Positive kernels for the spin-½ chain with Ising couplings (1/r)(1/2)^(r − 1) and short-range XX bonds

Each site n ∈ ℤ has a spin Sₙ of length ½ (ħ = 1), and

H = Σₙ Σᵣ J(r) SᶻₙSᶻₙ₊ᵣ + Σₙ [0.25 (SˣₙSˣₙ₊₁ + SʸₙSʸₙ₊₁)],

with J(r) = (1/r)(1/2)^(r − 1) for every r ≥ 1. Bound the ground-state energy per site, e, with no cut-off on the range.

Bounds are rounded outwards (lower ones down, upper ones up), and each term of a lower bound, such as the self-energy, is rounded down. Gaps and percentages come from the printed numbers.

For a block of ℓ adjacent spins with total spin T, let Q(ℓ) = (Tᶻ)² ≥ 0. Summed over positions, it holds each pair at distance r < ℓ with weight 2(ℓ − r), and each (Sᶻₙ)² with weight ℓ. Since J = 1, 1/4, 1/12, 1/32, 1/80, 1/192, … is convex, the numbers a(ℓ) = [J(ℓ − 1) − 2J(ℓ) + J(ℓ + 1)]/2 are positive: a(4) = 1/60, a(5) = 11/1920, a(6) ≈ 0.00216, a(7) ≈ 0.000860, …. Per site, the sum of a(ℓ)Q(ℓ) over ℓ ≥ 4 is ½G(0) (Sᶻₙ)² + Σᵣ G(r) SᶻₙSᶻₙ₊ᵣ, where G equals J for r ≥ 3 and continues inwards along a straight line, G(2) = 13/96, G(1) = 3/16 and G(0) = 23/96. G is called a positive kernel because this operator is nonnegative. Odd blocks have half-integer spin and Q ≥ 1/4, so it is even at least (1/4)[a(5) + a(7) + …] ≥ 0.0016.

Taking that operator out of H leaves J − G = 13/16 at r = 1 and 11/96 at r = 2, the short-range terms, and the self-energy −(23/192) (Sᶻₙ)² = −23/768. Apart from that constant, this is the sum of the translates of

K = (13/32) (Sᶻ₁Sᶻ₂ + Sᶻ₂Sᶻ₃) + (11/96) Sᶻ₁Sᶻ₃ + (1/8) (Sˣ₁Sˣ₂ + Sʸ₁Sʸ₂ + Sˣ₂Sˣ₃ + Sʸ₂Sʸ₃),

and so at least K's lowest level per site. The sectors of K begin at −83/384 ≈ −0.21615 for total Sᶻ = ±½ (3 states) and 89/384 ≈ 0.232 for ±3/2 (1). So e ≥ −0.2162 − 0.03 + 0.0016 = −0.2446.

A matrix-product state of bond dimension 24, with blocks of over 49 spins bounded piecewise by Cauchy–Schwarz, gives e ≤ −0.2265. It has ⟨Q(4)⟩ = 0.07, ⟨Q(5)⟩ = 0.25, ⟨Q(6)⟩ = 0.07, ⟨Q(7)⟩ = 0.25 and ⟨Q(12)⟩ = 0.08. Its Σ a(ℓ)[⟨Q(ℓ)⟩ − min Q(ℓ)] over 4 ≤ ℓ ≤ 49 is 0.0014, which is 8% of the gap from −0.2265 down to −0.2446.

Using only blocks with ℓ ≥ 6 gives G(0), …, G(4) ≈ 0.0490, 0.0417, 0.0344, 0.0271, 0.01979, so J − G ≈ 0.9583, 0.2156, 0.0562, 0.0115. Sharing each remaining term unevenly among its copies on five spins gives

K = 0.1 Sᶻ₁Sᶻ₂ + 0.37915 Sᶻ₂Sᶻ₃ + 0.37915 Sᶻ₃Sᶻ₄ + 0.1 Sᶻ₄Sᶻ₅ + 0.05 Sᶻ₁Sᶻ₃ + 0.1156 Sᶻ₂Sᶻ₄ + 0.05 Sᶻ₃Sᶻ₅ + 0.0281 Sᶻ₁Sᶻ₄ + 0.0281 Sᶻ₂Sᶻ₅ + 0.0115 Sᶻ₁Sᶻ₅ + 0.05 (Sˣ₁Sˣ₂ + Sʸ₁Sʸ₂) + 0.075 (Sˣ₂Sˣ₃ + Sʸ₂Sʸ₃) + 0.075 (Sˣ₃Sˣ₄ + Sʸ₃Sʸ₄) + 0.05 (Sˣ₄Sˣ₅ + Sʸ₄Sʸ₅).

The sectors of K begin at −0.22671 for total Sᶻ = ±½, −0.139 for ±3/2 and 0.3104 for ±5/2. So e ≥ −0.2268 − 0.0062 (self-energy) + 0.0002 (odd blocks) − 0.0001 (rounding of the couplings) = −0.2329.

Below, couplings that fit in a cluster are bounded by minimizing over density matrices with equal left and right marginals. The longer ones are each set to their least value, −0.25 J(r), or absorbed in a kernel that equals J at those distances. It is the straight line, or an optimized one that may hold any squares of weighted sums of 25 adjacent spins and reweight the odd blocks. A gap is the distance to −0.2265 as a fraction of |e| ≈ 0.2265.

spins | ΣJ beyond the cluster | bond by bond | gap | straight line | gap | optimized | gap | its time
3 | 0.14 | −0.268 | 18% | −0.2444 | 7.9% | −0.2442 | 7.8% | 0.1 s
4 | 0.053 | −0.264 | 17% | −0.2444 | 7.9% | −0.2442 | 7.8% | 0.2 s
5 | 0.022 | −0.2363 | 4.3% | −0.2325 | 2.6% | −0.2325 | 2.6% | 0.2 s
6 | 0.0092 | −0.2357 | 4.1% | −0.2325 | 2.6% | −0.2325 | 2.6% | 0.3 s
7 | 0.0040 | −0.2298 | 1.5% | −0.2291 | 1.1% | −0.2291 | 1.1% | 0.5 s
8 | 0.0018 | −0.2297 | 1.4% | −0.2291 | 1.1% | −0.2291 | 1.1% | 3 s

Altogether −0.2291 ≤ e ≤ −0.2265. The lower bound comes from the table's optimized entry for seven spins, by a separate certificate that is not printed. On eight spins the optimized kernel leaves a gap of 0.0026, 1.2 times smaller than the 0.0032 from bounding far bonds one by one. The kernels there, and the uncertified means of SᶻₙSᶻₙ₊ᵣ, are:

r | J | straight-line G | optimized G | mean with the optimized G | in the trial state
0 | – | 0.00532 | 0.00660 | – | –
1 | 1.0 | 0.00477 | 0.00601 | −0.210 | −0.216
2 | 0.25 | 0.00423 | 0.00551 | 0.171 | 0.183
3 | 0.083 | 0.00369 | 0.00476 | −0.168 | −0.181
4 | 0.031 | 0.00315 | 0.00401 | 0.165 | 0.179
5 | 0.013 | 0.00260 | 0.00325 | −0.168 | −0.179
6 | 0.0052 | 0.00206 | 0.00243 | 0.171 | 0.178
7 | 0.0022 | 0.00152 | 0.00174 | −0.210 | −0.178